Envelope bounds from Coulomb and oscillator tangents

(a) A particle in three dimensions has H = −∇² + V with V = ln(r + 1)/2 + √(r² + 1)/2 (ħ²/2m = 1). E(n, ℓ) is the level with n radial nodes and angular momentum ℓ. Enclose E(0, 2), E(0, 4) and E(1, 2).
(b) As in (a), with V = ln(r + 1)/2 + 2√(r² + 1).
(c) As in (a), with V = ln(r + 1)/2 + 4√(r² + 1).

Bounds are rounded outwards (lower ones down, upper ones up). Percentage gaps come from the rounded numbers as printed.

(a) Here V′ = 1/(2(r + 1)) + r/(2√(r² + 1)), and
  (r²V′)′ = r(r + 2)/(2(r + 1)²) + r²(2r² + 3)/(2(r² + 1)^(3/2)) ≥ 0
  (V′/r)′ = −(2r + 1)/(2r²(r + 1)²) − r/(2(r² + 1)^(3/2)) ≤ 0
So V is convex in −1/r and concave in r². It lies above each tangent A − Z/r, with levels A − Z²/(2n + 2ℓ + 2)², and below each tangent B + ω²r², with levels B + ω(4n + 2ℓ + 3).

E(0, 2). The best Coulomb contact solves r³V′ = 18, near r = 3.11. At r = 3, Z = r²V′ = 9/8 + 27√10/20 and A = V + rV′ = 3/8 + 19√10/20 + (1/2) ln 4, so E ≥ 3/8 + 19√10/20 + (1/2) ln 4 − (3/16 + 9√10/40)² > 3.26. For the oscillator r³V′ = 49/2 near 3.46. At r = 7/2, ω² = V′/(2r) = 1/63 + √53/106 and B = V − rV′/2 = −7/36 + 57√53/424 + ln(9/2)/2, so E ≤ −7/36 + 57√53/424 + ln(9/2)/2 + 7√(1/63 + √53/106) < 3.58.

E(0, 4). The best Coulomb contact solves r³V′ = 50, near r = 4.42. At r = 9/2, Z = r²V′ = 81/44 + 729√85/680 and A = V + rV′ = 9/22 + 83√85/170 + ln(11/2)/2, so E ≥ 9/22 + 83√85/170 + ln(11/2)/2 − (81/440 + 729√85/6800)² > 4.38. For the oscillator r³V′ = 121/2 near 4.72. At r = 5, ω² = V′/(2r) = 1/120 + √26/104 and B = V − rV′/2 = −5/24 + 27√26/104 + (1/2) ln 6, so E ≤ −5/24 + 27√26/104 + (1/2) ln 6 + 11√(1/120 + √26/104) < 4.65.

E(1, 2). The best Coulomb contact solves r³V′ = 32, near r = 3.79. At r = 4, Z = r²V′ = 8/5 + 32√17/17 and A = V + rV′ = 2/5 + 33√17/34 + (1/2) ln 5, so E ≥ 2/5 + 33√17/34 + (1/2) ln 5 − (1/5 + 4√17/17)² > 3.83. For the oscillator r³V′ = 121/2 near 4.72. At r = 5, ω² = V′/(2r) = 1/120 + √26/104 and B = V − rV′/2 = −5/24 + 27√26/104 + (1/2) ln 6, so E ≤ −5/24 + 27√26/104 + (1/2) ln 6 + 11√(1/120 + √26/104) < 4.65.

The bounds, and their gap as a share of the state's kinetic energy, are
level | lower | upper | numerical (uncertified) | kinetic energy (uncertified) | gap
E(0, 2) | 3.26 | 3.58 | 3.488 | 0.997 | 32%
E(0, 4) | 4.38 | 4.65 | 4.571 | 1.34 | 20%
E(1, 2) | 3.83 | 4.65 | 4.445 | 1.30 | 63%

(b) Here V′ = 1/(2(r + 1)) + 2r/√(r² + 1), and
  (r²V′)′ = r(r + 2)/(2(r + 1)²) + 2r²(2r² + 3)/(r² + 1)^(3/2) ≥ 0
  (V′/r)′ = −(2r + 1)/(2r²(r + 1)²) − 2r/(r² + 1)^(3/2) ≤ 0
So V is convex in −1/r and concave in r².

E(0, 2). The best Coulomb contact solves r³V′ = 18, near r = 2.09. At r = 2, Z = r²V′ = 2/3 + 16√5/5 and A = V + rV′ = 1/3 + 18√5/5 + (1/2) ln 3, so E ≥ 1/3 + 18√5/5 + (1/2) ln 3 − (1/9 + 8√5/15)² > 7.23. For the oscillator r³V′ = 49/2 near 2.31. At r = 7/3, ω² = V′/(2r) = 9/280 + 3√58/58 and B = V − rV′/2 = −7/40 + 67√58/174 + ln(10/3)/2, so E ≤ −7/40 + 67√58/174 + ln(10/3)/2 + 7√(9/280 + 3√58/58) < 7.93.

E(0, 4). The best Coulomb contact solves r³V′ = 50, near r = 2.91. At r = 3, Z = r²V′ = 9/8 + 27√10/5 and A = V + rV′ = 3/8 + 19√10/5 + (1/2) ln 4, so E ≥ 3/8 + 19√10/5 + (1/2) ln 4 − (9/80 + 27√10/50)² > 9.77. For the oscillator r³V′ = 121/2 near 3.10. At r = 3, ω² = V′/(2r) = 1/48 + √10/10 and B = V − rV′/2 = −3/16 + 11√10/10 + (1/2) ln 4, so E ≤ −3/16 + 11√10/10 + (1/2) ln 4 + 11√(1/48 + √10/10) < 10.38.

E(1, 2). The best Coulomb contact solves r³V′ = 32, near r = 2.52. At r = 5/2, Z = r²V′ = 25/28 + 125√29/58 and A = V + rV′ = 5/14 + 54√29/29 + ln(7/2)/2, so E ≥ 5/14 + 54√29/29 + ln(7/2)/2 − (25/224 + 125√29/464)² > 8.57. For the oscillator r³V′ = 121/2 near 3.10. At r = 3, ω² = V′/(2r) = 1/48 + √10/10 and B = V − rV′/2 = −3/16 + 11√10/10 + (1/2) ln 4, so E ≤ −3/16 + 11√10/10 + (1/2) ln 4 + 11√(1/48 + √10/10) < 10.38.

The bounds, and their gap as a share of the state's kinetic energy, are
level | lower | upper | numerical (uncertified) | kinetic energy (uncertified) | gap
E(0, 2) | 7.23 | 7.93 | 7.777 | 2.23 | 31%
E(0, 4) | 9.77 | 10.38 | 10.225 | 3.09 | 20%
E(1, 2) | 8.57 | 10.38 | 9.990 | 2.99 | 61%

(c) Here V′ = 1/(2(r + 1)) + 4r/√(r² + 1), and
  (r²V′)′ = r(r + 2)/(2(r + 1)²) + 4r²(2r² + 3)/(r² + 1)^(3/2) ≥ 0
  (V′/r)′ = −(2r + 1)/(2r²(r + 1)²) − 4r/(r² + 1)^(3/2) ≤ 0
So V is convex in −1/r and concave in r².

E(0, 2). The best Coulomb contact solves r³V′ = 18, near r = 1.70. At r = 5/3, Z = r²V′ = 25/48 + 250√34/153 and A = V + rV′ = 5/16 + 118√34/51 + ln(8/3)/2, so E ≥ 5/16 + 118√34/51 + ln(8/3)/2 − (25/288 + 125√34/459)² > 11.48. For the oscillator r³V′ = 49/2 near 1.88. At r = 2, ω² = V′/(2r) = 1/24 + 2√5/5 and B = V − rV′/2 = −1/6 + 12√5/5 + (1/2) ln 3, so E ≤ −1/6 + 12√5/5 + (1/2) ln 3 + 7√(1/24 + 2√5/5) < 12.53.

E(0, 4). The best Coulomb contact solves r³V′ = 50, near r = 2.35. At r = 7/3, Z = r²V′ = 49/60 + 686√58/261 and A = V + rV′ = 7/20 + 214√58/87 + ln(10/3)/2, so E ≥ 7/20 + 214√58/87 + ln(10/3)/2 − (49/600 + 343√58/1305)² > 15.34. For the oscillator r³V′ = 121/2 near 2.50. At r = 5/2, ω² = V′/(2r) = 1/35 + 4√29/29 and B = V − rV′/2 = −5/28 + 33√29/29 + ln(7/2)/2, so E ≤ −5/28 + 33√29/29 + ln(7/2)/2 + 11√(1/35 + 4√29/29) < 16.24.

E(1, 2). The best Coulomb contact solves r³V′ = 32, near r = 2.04. At r = 2, Z = r²V′ = 2/3 + 32√5/5 and A = V + rV′ = 1/3 + 36√5/5 + (1/2) ln 3, so E ≥ 1/3 + 36√5/5 + (1/2) ln 3 − (1/12 + 4√5/5)² > 13.47. For the oscillator r³V′ = 121/2 near 2.50. At r = 5/2, ω² = V′/(2r) = 1/35 + 4√29/29 and B = V − rV′/2 = −5/28 + 33√29/29 + ln(7/2)/2, so E ≤ −5/28 + 33√29/29 + ln(7/2)/2 + 11√(1/35 + 4√29/29) < 16.24.

The bounds, and their gap as a share of the state's kinetic energy, are
level | lower | upper | numerical (uncertified) | kinetic energy (uncertified) | gap
E(0, 2) | 11.48 | 12.53 | 12.308 | 3.37 | 31%
E(0, 4) | 15.34 | 16.24 | 16.034 | 4.74 | 19%
E(1, 2) | 13.47 | 16.24 | 15.710 | 4.58 | 60%